Ground-state positivity for a compass model in a field on a graph of five sites and five bonds

Each site has a spin ½ with Pauli matrices X, Y, Z, and a string is a product of these. Without a trial state, bound ⟨O⟩ from below in every ground state, for
  (a) H = 2Y₁Y₂ + 2X₂X₃ − X₂X₄ − Z₂Z₅ − 2Y₄Y₅ − Z₁ − Z₂ − Z₃ − Z₄ − Z₅
    O = Z₁
  (b) H = 2X₁X₂ + 2Z₂Z₃ + Y₂Y₄ + Z₂Z₅ + 2X₄X₅ − X₁ − X₂ − X₃ − X₄ − X₅
    O = X₃
  (c) H = −X₁X₂ − Z₂Z₃ − 3Z₂Z₄ − 2Y₂Y₅ − 3X₄X₅ − 2Y₁ − 2Y₂ − 2Y₃ − Y₄ − Y₅
    O = Z₂Z₃

Lower bounds are rounded down. Percentages come from the rounded numbers as printed.

(a) No operator A can lower a ground state's energy E₀, so ⟨A†[H, A]⟩ = ⟨A†(H − E₀)A⟩ ≥ 0. Write Re for the Hermitian part. Squares have nonnegative means in any state. Take
  A₁ = 7Y₁ − 3iX₁
    [H, A₁] = −12Z₁Y₂ + 14iX₁ − 6Y₁
    Re(A₁†[H, A₁]) = −84 − 36Y₁Y₂ + 116Z₁
  A₂ = 9 + 10Y₁Y₂ − 5iX₁Y₂
    A₂†A₂ = 206 + 180Y₁Y₂ − 100Z₁
Let W = 5Re(A₁†[H, A₁]) + A₂†A₂, and compare it with O term by term:
operator | coefficient in W | in 480·O
Z₁ | 5·116 − 100 = 480 | 480
Y₁Y₂ | 5·(−36) + 180 = 0 | 0
1 | 5·(−84) + 206 = −214 | 0
So 480·O = W + 214. As ⟨W⟩ ≥ 0, ⟨O⟩ ≥ 107/240 ≥ 0.4458.

Numerically (uncertified) the mean is 0.859, of which the bound proves 52%.

(b) Take
  A₁ = 7Z₃ − 3iY₃
    [H, A₁] = −12Z₂X₃ + 14iY₃ − 6Z₃
    Re(A₁†[H, A₁]) = −84 − 36Z₂Z₃ + 116X₃
  A₂ = 9 + 10Z₂Z₃ − 5iZ₂Y₃
    A₂†A₂ = 206 + 180Z₂Z₃ − 100X₃
Let W = 5Re(A₁†[H, A₁]) + A₂†A₂:
operator | in W | in 480·O
X₃ | 5·116 − 100 = 480 | 480
Z₂Z₃ | 5·(−36) + 180 = 0 | 0
1 | 5·(−84) + 206 = −214 | 0
So 480·O = W + 214. Thus ⟨O⟩ ≥ 107/240 ≥ 0.4458.

Numerically the mean is 0.702, of which the bound proves 64%.

(c) Take
  A₁ = 6Y₃ − iZ₂X₃
    [H, A₁] = 2X₁Y₂X₃ + 12iZ₂X₃ − 2Y₃ − 4X₂X₃Y₅ − 4X₂X₃ + 4Z₂Z₃
    Re(A₁†[H, A₁]) = −24 + 2X₁X₂ + 74Z₂Z₃ + 4Y₂Y₅ + 4Y₂ + 4Y₃
  A₂ = 2 − 4Y₂ − iX₁Z₂ + 2Y₅
    A₂†A₂ = 25 − 8X₁X₂ − 16Y₂Y₅ − 16Y₂ + 8Y₅
Let W = 13Re(A₁†[H, A₁]) + 3A₂†A₂:
operator | in W | in 962·O
Z₂Z₃ | 13·74 = 962 | 962
X₁X₂ | 13·2 + 3·(−8) = 2 | 0
Y₂Y₅ | 13·4 + 3·(−16) = 4 | 0
Y₂ | 13·4 + 3·(−16) = 4 | 0
Y₃ | 13·4 = 52 | 0
Y₅ | 3·8 = 24 | 0
1 | 13·(−24) + 3·25 = −237 | 0
So 962·O = W + 237 − 2X₁X₂ − 4Y₂Y₅ − 4Y₂ − 52Y₃ − 24Y₅. As ⟨W⟩ ≥ 0 and no string's mean exceeds 1 in size, ⟨O⟩ ≥ (237 − 2 − 4 − 4 − 52 − 24)/962 = 151/962 ≥ 0.1569.

Numerically the mean is 0.215, of which the bound proves 73%.